Two fermions and an impurity in a one-dimensional trap

Two identical fermions A of mass 3 and an atom B of mass 2 move on a continuous line, each in a harmonic trap with ħ = ω = 1. Pairs repel by gδ(x − x′), with g(AB) = 10. E is the second level of even parity of the internal motion, without the centre of mass's ½.

Bounds are rounded outwards (lower ones down, upper ones up). Gaps come from the printed numbers.

In mass-scaled coordinates this is a plane oscillator, where a pair of reduced mass μ makes a δ line of strength γ = g√μ: 10√(6/5) = 10.954 for AB. Each ordering fills a wedge of angle φ, with cos²φ = (3/2) × (6/5)/3² = 1/5 (63.435°) for AAB and cos²φ = (6/5) × (6/5)/2² = 9/25 (53.130°) for ABA. Free levels are 3, 5, 5, 7, 7, 7, 9, 9, …, and hard cores on all three pairs give 3 + 180°/63.435° in AAB, so 5 ≤ E ≤ 5.838.

In the free states with (3, 1) and (1, 3) quanta along and across AA, √π V = 2 × 10.954 × [[44/125, −4/125], [−4/125, 74/125]] ≈ [[7.712, −0.701], [−0.701, 12.970]], with eigenvalues 7.620 and 13.062, so first order estimates 5 + 7.620/√π = 9.299, beyond even the hard-core value.

Weinstein weakens each line by letting it act on only n Hermite modes. With G their free resolvent, each negative eigenvalue of 1/γ + G(ε) is a level lifted above ε. One mode for each line lifts this level by less than 0.01.

Rayleigh–Ritz with polynomials in each wedge's polar coordinates gives upper bounds. Gaps are relative to the shift from 5, about 0.746.
n | trial functions | lower | upper | gap | time
1 | hard cores | 5.00 | 5.84 | 113% | 40 ms
2 | hard cores | 5.31 | 5.84 | 71% | 40 ms
4 | 36 | 5.7461 | 5.7519 | 0.78% | 50 ms
8 | 78 | 5.7463141 | 5.7463213 | 0.00097% | 60 ms
16 | 170 | 5.74632047 | 5.74632110 | 8.4×10⁻⁵% | 0.11 s
So 5.74632047 ≤ E ≤ 5.74632110.

The same methods enclose the other low levels of this symmetry.
level | free | bounds (lower at n = 8) | all cores hard
lowest | 3 | [3.760793, 3.760795] | 1 + 180°/63.435° ≈ 3.838 in AAB
third | 5 | [6.549091, 6.549092] | 1 + 360°/63.435° ≈ 6.675 in AAB
fourth | 7 | [7.530594, 7.530595] | 1 + 360°/53.130° ≈ 7.776 in ABA
fifth | 7 | [7.733942, 7.733965] | 5 + 180°/63.435° ≈ 7.838 in AAB
sixth | 7 | [8.533670, 8.533673] | 3 + 360°/63.435° ≈ 8.675 in AAB

Scaling all couplings:
g(AB) | lower at n = 16 | upper
1 | 5.3249915 | 5.3249917
5 | 5.6662792 | 5.6662797
20 | 5.7905913 | 5.7905921
100 | 5.8279554 | 5.8279563